Weighted cluster bounds for the t–J model on the square lattice at n = 1/4

Spin-½ electrons move on an infinite two-dimensional lattice, and the operators c are projected so that no site is doubly occupied. The bond vectors, in the lattice basis, are (1,0), (0,1). Each site has four bonds.

  H = Σ_bonds [−t T_ij + J(S_i·S_j − (1/4) n_i n_j)],

with T_ij = Σ_σ (c†_iσ c_jσ + h.c.), n_i = n_i↑ + n_i↓ and S_i the spin at i. Here t = 1 and J = 0.5. There are n = 1/4 electrons per site, and e is the ground-state energy per site. How well do clusters of 2 to 10 sites bound e from below?

Bounds are rounded outwards (lower ones down, upper ones up), and a tiny safety margin can shift even round values. Unless stated otherwise, gaps and percentages come from the printed numbers.

Single bonds. First write H as a sum of two-site operators h.
  2 per cell: h = −T_12 + 0.5 S_1·S_2 − 0.125 n_1 n_2. With N = 0 to 2 electrons the lowest levels are 0, −1 and −0.5.
A bond holds N = 1/2 on average, and the cheapest mixture has N = 0 and 1, with weights 1/2 and 1/2, so e ≥ 2 × [1/2 × (0) + 1/2 × (−1)] = −1.0000.

Upper bounds come from trial states. Uncorrelated sites, filled at random, have energy −1/64. A Fermi sea with one fixed spin direction on each site (a net spin of 0.12 per site) gives e ≤ −0.6563. Separate strips holding 7/8 of the bonds, in matrix-product states of bond dimension 120, give e ≤ −0.6817. A gap is the distance from a lower bound to −0.6817, relative to the energy −1/64 + 0.6817 ≈ 0.6661 gained over the uncorrelated sites.

Anderson's clusters. Averaging a ground state over the lattice's symmetries keeps its energy and gives equivalent terms equal means. So if a cluster operator h has the same total coefficient, for each type of term, as one cell of H − μ Σ n_i, then e − 0.25μ = ⟨h⟩, which is at least the lowest level λ of h over all sectors of particle number and Sᶻ. Each bound has its own best μ, and a cluster's means refer to a mixture of the lowest states of h with the right density. The table gives the lower bound on e when each total is shared equally, and when the shares are optimized. Sites are named by position, so 10 is the site at (1,0).
row | sites | shape | bonds | largest sector | equal weights | optimized | gap | seconds
(a) | 00 01 10 | path | 2 | 6 | −1.0607 | −1.0001 | 48% | <0.1
(b) | 00 01 10 11 | 4-ring | 4 | 12 | −1.0001 | −1.0001 | 48% | <0.1
(c) | 00 01 02 11 | star | 3 | 12 | −1.1548 | −1.0001 | 48% | <0.1
(d) | 00 01 02 10 11 | 4-ring, one dangling site | 5 | 30 | −0.9836 | −0.9367 | 38% | <0.1
(e) | 01 10 11 12 21 | star | 4 | 30 | −1.0891 | −0.9339 | 38% | <0.1
(f) | 00 01 02 10 11 12 | two 4-rings | 7 | 90 | −0.9313 | −0.9133 | 35% | 0.1
(g) | 01 02 10 11 12 21 | 4-ring, two dangling sites | 6 | 90 | −1.0009 | −0.9126 | 35% | 0.1
(h) | 00 01 02 10 11 12 21 | two 4-rings, one dangling site | 8 | 210 | −0.9649 | −0.9041 | 33% | 0.3
(i) | 00 01 02 10 11 12 20 21 | three 4-rings | 10 | 560 | −0.9406 | −0.9032 | 33% | 0.9
(j) | 01 02 10 11 12 13 21 22 | two 4-rings, two dangling sites | 9 | 560 | −0.9984 | −0.8986 | 33% | 1
(k) | 00 01 02 10 11 12 20 21 22 | four 4-rings | 12 | 1680 | −0.8895 | −0.8669 | 28% | 0.9
(l) | 01 02 03 10 11 12 13 21 22 | three 4-rings, one dangling site | 11 | 1680 | −0.9318 | −0.8724 | 29% | 3
(m) | 01 02 03 10 11 12 13 21 22 23 | four 4-rings, one dangling site | 13 | 4200 | −0.8910 | −0.8449 | 25% | 7
(n) | 01 02 10 11 12 13 20 21 22 31 | three 4-rings, two dangling sites | 12 | 4200 | −0.9293 | −0.8533 | 26% | 8
With equal weights (c), (e), (g), (h), (i), (j), (l), (m) and (n) each lose to some smaller cluster. Optimized, (k) with 9 sites beats every equal-weight row. At equal size, optimized (e) beats (d), (g) beats (f) and (j) beats (i) despite having fewer bonds.

Number the sites as listed, from 1. Row (d) has bonds 12 14 23 25 45. Its optimized weights, at μ = −2.69, round to
  h = −0.83(T_12 + T_25)/2 − 0.53(T_14 + T_45)/2 − 0.64 T_23 + 0.27(S_1·S_2 + S_2·S_5)/2 + 0.27(S_1·S_4 + S_4·S_5)/2 + 0.46 S_2·S_3 + 0.07(n_1 n_2 + n_2 n_5)/2 + 0.08(n_1 n_4 + n_4 n_5)/2 − 0.4 n_2 n_3 + 0.82(n_1 + n_5)/2 + 1.12 n_2 + 0.45 n_3 + 0.3 n_4.
With 0, 1, 2, … electrons the lowest levels are about 0.00, −0.264, −0.265, 0.11, 0.79, 1.94. The proved minimum gives e ≥ −0.2646 − 2.69 × 0.25 = −0.9371. A separate certificate, not shown, has less rounded coefficients, and its own minimum over all particle numbers gives −0.9367.

Row (f) has bonds 12 14 23 25 36 45 56. Its optimized weights, at μ = −2.91, round to
  h = −1.31(T_12 + T_23 + T_45 + T_56)/4 − 0.05(T_14 + T_36)/2 − 0.64 T_25 + 0.69(S_1·S_2 + S_2·S_3 + S_4·S_5 + S_5·S_6)/4 − 0.06(S_1·S_4 + S_3·S_6)/2 + 0.37 S_2·S_5 − 0.3(n_1 n_2 + n_2 n_3 + n_4 n_5 + n_5 n_6)/4 + 0.38(n_1 n_4 + n_3 n_6)/2 − 0.33 n_2 n_5 + 0.85(n_1 + n_3 + n_4 + n_6)/4 + 2.06(n_2 + n_5)/2.
The levels are about 0.00, −0.185, −0.186, 0.08, 0.44, 1.10, 2.24. The proved minimum gives e ≥ −0.1862 − 2.91 × 0.25 = −0.9137. A separate certificate with less rounded coefficients gives −0.9133.

Row (g) has bonds 12 14 25 34 45 46. Its optimized weights, at μ = −2.87, round to
  h = −0.42(T_12 + T_25)/2 − 0.95(T_14 + T_45)/2 − 0.63(T_34 + T_46)/2 + 0.29(S_1·S_2 + S_2·S_5)/2 + 0.46(S_1·S_4 + S_4·S_5)/2 + 0.25(S_3·S_4 + S_4·S_6)/2 − 0.03(n_1 n_2 + n_2 n_5)/2 − 0.26(n_1 n_4 + n_4 n_5)/2 + 0.04(n_3 n_4 + n_4 n_6)/2 + 0.99(n_1 + n_5)/2 + 0.3 n_2 + 0.37(n_3 + n_6)/2 + 1.21 n_4.
The levels are about 0.00, −0.195, −0.195, 0.04, 0.34, 0.94, 2.21. The proved minimum gives e ≥ −0.1955 − 2.87 × 0.25 = −0.9130. A separate certificate with less rounded coefficients gives −0.9126.

Row (k) has bonds 12 14 23 25 36 45 47 56 58 69 78 89. In its certificate, at μ = −1.76, h is the sum over rows of the coefficient times the average of the operators.
operators | equal share | mean at equal shares (uncertified) | optimized coefficient, rounded
T_ij, total −2:
  T_12, T_14, T_23, T_36, T_47, T_69, T_78, T_89 | 2/3 | 0.40 | −1.09
  T_25, T_45, T_56, T_58 | 1/3 | 0.48 | −0.91
S_i·S_j, total 1:
  S_1·S_2, S_1·S_4, S_2·S_3, S_3·S_6, S_4·S_7, S_6·S_9, S_7·S_8, S_8·S_9 | 2/3 | −0.01 | 1.14
  S_2·S_5, S_4·S_5, S_5·S_6, S_5·S_8 | 1/3 | −0.04 | −0.14
n_i n_j, total −0.25:
  n_1 n_2, n_1 n_4, n_2 n_3, n_3 n_6, n_4 n_7, n_6 n_9, n_7 n_8, n_8 n_9 | 2/3 | 0.02 | −0.13
  n_2 n_5, n_4 n_5, n_5 n_6, n_5 n_8 | 1/3 | 0.06 | −0.12
n_i, total 1.76:
  n_1, n_3, n_7, n_9 | 4/9 | 0.19 | 0.38
  n_2, n_4, n_6, n_8 | 4/9 | 0.28 | 0.92
  n_5 | 1/9 | 0.35 | 0.46
The levels are about 0.00, −0.26, −0.427, −0.426, −0.424, −0.32, −0.20, 0.06, 0.31, 0.98. The proved minimum gives e ≥ −0.4271 − 1.76 × 0.25 = −0.8671. A separate certificate with less rounded coefficients gives −0.8669. Equal weights let ⟨n_5⟩ exceed ⟨n_1⟩ by 0.16, and the optimum brings both to about 0.25.

Reweighting (k) gains 0.0226, or 11% of its gap at equal weights. By the unrounded bounds of separate runs, reweighting only n_i gives 78% of that gain, only n_i n_j gives 70%, only S_i·S_j gives 69% and only T_ij gives 30%. Reweighting all but n_i gives 80%, all but n_i n_j gives over 99%, all but S_i·S_j gives 98% and all but T_ij gives 96%.

The gap 0.1852 of (k) splits among the terms of H by the difference of their uncertified means:
term | coefficient per site | mean in the bound | in the best trial state | part of the gap
T_ij | −2 | 0.420 | 0.329 | 0.182
S_i·S_j | 1 | −0.019 | −0.013 | 0.006
n_i n_j | −0.25 | 0.030 | 0.040 | −0.003

Result: −0.8449 ≤ e ≤ −0.6817, a gap of 25%. The lower bound comes from row (m), by a separate certificate that is not shown. The best mean-field energy found, −0.6563, is too high by 0.0254 to 0.1886.